Bounds on the magnetization curve of the spin-1 Heisenberg antiferromagnet on a partly triangle-decorated Shastry–Sutherland lattice, J = (1, 1/2, 3/4)

Spins 1 sit on the infinite Shastry–Sutherland lattice with an extra site joined to both ends of each bond of one kind. Its 2D cell has six sites (A1 to A4, B1, B2), and A2(0,1) is A2 shifted by (0,1) cells. Each cell's 14 bonds form three symmetry classes:
class 1, J₁ = 1: A1–A2, A1–A2(0,1), A1–A3, A1–A3(−1,0), A2–A4, A2–A4(−1,0), A3–A4, A3–A4(0,1) (original bonds, making a connected net)
class 2, J₂ = 1/2: A1–A4(−1,1), A2–A3 (original bonds, making dimers)
class 3, J₃ = 3/4: A1–B2, A2–B1, A3–B1, A4–B2(1,−1) (making three-site paths)
H = Σ J Sᵢ·Sⱼ − h Σ Sᶻᵢ counts each bond once, with ħ = 1. Bound the ground-state energy per site e at every h ≥ 0, and the field h* at which all spins become polarized.

Decimal bounds and ranges are rounded outwards (lower ends down, upper ends up). Gaps and the trial energy's size come from the rounded bounds.

Let c₁, c₂, c₃ be the mean of ⟨S·S⟩ over each class, and m that of ⟨Sᶻ⟩, which by site letter is m = (2/3)m(A) + (1/3)m(B). Then e = (4/3)c₁ + (1/6)c₂ + (1/2)c₃ − hm. A piece with total spin T has Tᶻ ≤ T, so any rising line under its levels, plotted against T, is an operator inequality in Tᶻ. Averaged over the piece's symmetry copies, it holds for these means in any state. S₁, S₂, … are a piece's spins as listed, and a sum of spins shares its letter with its quantum number.

The bond A1–A2 has levels −2, −1, 1 at T = 0, 1, 2, so c₁ ≥ max[−2, 2m(A) − 2, 4m(A) − 3].
The bond A1–A4(−1,1) likewise gives c₂ ≥ max[−2, 2m(A) − 2, 4m(A) − 3].
The bond A1–B2 likewise gives c₃ ≥ max[−2, m(A) + m(B) − 2, 2m(A) + 2m(B) − 3].
(a) On the square {A1, A4, A2, A3} (opposite corners first), K = S₁+S₂, L = S₃+S₄ and T = K+L give K·L = (1/2)T(T+1) − (1/2)L(L+1) − (1/2)K(K+1). Its lowest level for each T is −6, −5, −3, 0, 4 at T = 0, 1, 2, 3, 4, and Tᶻ averages to 4m(A). So
  4c₁ ≥ max[−6, 4m(A) − 6, 8m(A) − 7, 12m(A) − 9, 16m(A) − 12].
(b) On the triangle {A1, A2, A3}, T = S₁+S₂+S₃ gives S₁·S₂ + S₁·S₃ + S₂·S₃ = (1/2)T(T+1) − 3. Its lowest level for each T is −3, −2, 0, 3 at T = 0, 1, 2, 3, and Tᶻ averages to 3m(A). So
  2c₁ + c₂ ≥ max[−3, 3m(A) − 3, 6m(A) − 4, 9m(A) − 6].
(c) On the five-arm star {A1, A2, A3, B2, A2(0,1), A3(−1,0)}, K = S₂+…+S₆ and T = S₁+K give S₁·K = (1/2)T(T+1) − (1/2)K(K+1) − 1. Its lowest level for each T is −2, −3, −4, −5, −6, −1, 5 at T = 0, 1, 2, 3, 4, 5, 6, and Tᶻ averages to 5m(A) + m(B). So
  4c₁ + c₃ ≥ max[−6, 25m(A) + 5m(B) − 26, 30m(A) + 6m(B) − 31].
(d) On the 5-site piece {A1, A4(−1,1), B2, A2(0,1), A3(−1,0)}, K = S₁+S₂, L = S₃+S₄+S₅ and T = K+L give K·L + 2S₁·S₂ = (1/2)T(T+1) − (1/2)L(L+1) + (1/2)K(K+1) − 4. Its lowest level for each T is −4, −6, −6, −4, 1, 8 at T = 0, 1, 2, 3, 4, 5, and Tᶻ averages to 4m(A) + m(B). So
  4c₁ + 2c₂ + 2c₃ ≥ max[−6, 8m(A) + 2m(B) − 10, 20m(A) + 5m(B) − 19, 28m(A) + 7m(B) − 27].

Minimizing e under these, with c₁ ≤ 1, c₂ ≤ 1, c₃ ≤ 1, |m(A)| ≤ 1 and |m(B)| ≤ 1, gives a broken line:
h | optimal c₁, c₂, c₃ | optimal m(A), m(B) | e ≥
0 to 2/7 | −1, 1, −2 | 3/8, −3/8 | −13/6 − (1/8)h
2/7 to 1 | −5/4, 1/2, −1 | 1/4, 3/4 | −25/12 − (5/12)h
1 to 5/2 | −4/3, 1/3, −2/3 | 1/6, 1 | −37/18 − (4/9)h
5/2 to 15/4 | −13/10, 1/5, −3/5 | 1/5, 1 | −2 − (7/15)h
15/4 to 21/4 | −5/4, 1/4, −1/2 | 1/4, 1 | −15/8 − (1/2)h
21/4 to 6 | −13/12, 1/6, −1/3 | 1/3, 1 | −19/12 − (5/9)h
6 to 15/2 | −3/4, 1/2, 0 | 1/2, 1 | −11/12 − (2/3)h
15/2 to 33/4 | −1/4, 1/2, 1/3 | 2/3, 1 | −1/12 − (7/9)h
33/4 to 39/4 | 0, 3/4, 1/2 | 3/4, 1 | 3/8 − (5/6)h
above 39/4 | 1, 1, 1 | 1, 1 | 2 − h
As e is concave in h, and its slope is at least −1, only the corners need proof, each by a positive combination of the inequalities. For example:
  h = 0: e = (1/12)c₃ + (1/4)(4c₁ + c₃) + (1/6)(2c₁ + c₂ + c₃) ≥ −1/6 − 3/2 − 1/2 = −13/6
  h = 21/4: e = (3/4)(−m(B)) + (1/2)(c₃ − 2m(A) − 2m(B)) + (c₁ − 2m(A)) + (1/6)(2c₁ + c₂ − 3m(A)) ≥ −3/4 − 3/2 − 7/4 − 1/2 = −9/2
  h = 39/4: e = (9/4)(−m(B)) + (c₁ − 4m(A)) + (1/2)(c₃ − 2m(A) − 2m(B)) + (1/6)(2c₁ + c₂ − 9m(A)) ≥ −9/4 − 3 − 3/2 − 1 = −31/4

Trial states give upper bounds. In the cone state the spins have azimuth 0° at A1, 180° at A2, 180° at A3, 0° at A4, 0° at B1, 180° at B2 in every cell, and one polar angle θ. So e ≤ −(5/3) sin²θ + 2 cos²θ − h cos θ, which is least at cos θ = (3/22)h, up to 1.
State 1 has A1, A4 and B1 down and the rest up: c₁ = −1, c₂ = 1, c₃ = −1 and m = 0, so e ≤ −5/3.
State 2 has all spins up: c₁ = 1, c₂ = 1, c₃ = 1 and m = 1, so e ≤ 2 − h.

The pieces are added one at a time below. Gaps are relative to 1.666, the size of the trial energy at h = 0. The last column is what the inequalities allow once e is at most the trial energy, before that is rounded.
h | e ≥ from bonds | with (a) | with (b) | with (c) | with (d) | e ≤ | gap | m over its saturated value
0 | −4.000 | −3.334 | −3.000 | −2.500 | −2.167 | −1.666 (state 1) | 30% | ≤ 0.54
2 | −4.167 | −3.500 | −3.167 | −2.973 | −2.945 | −1.939 (cone) | 60% | ≤ 0.73
4 | −4.834 | −4.167 | −3.875 | −3.875 | −3.875 | −2.757 (cone) | 67% | 0.14 to 0.87
6 | −5.500 | −5.167 | −4.917 | −4.917 | −4.917 | −4.121 (cone) | 48% | 0.33 to 0.97
8 | −6.834 | −6.500 | −6.306 | −6.306 | −6.306 | −6.000 (state 2) | 18% | 0.54 to 1.00

Above h = 39/4 the lower bound equals the polarized state's energy, so h* ≤ 39/4. The cone is lower than that state up to h = 22/3. Small tilts εu, with u = 5, −5, −5, 5, 1, −1 on A1, A2, A3, A4, B1, B2, do better. As Σ(uᵢ − uⱼ)² is 800, 0 and 144 by class, they change a cell's energy by ε²/2 times hΣSᵢuᵢ² − ΣJSᵢSⱼ(uᵢ − uⱼ)² = 102h − 908, which is negative for h < 454/51. So 8.901 ≤ h* ≤ 9.750.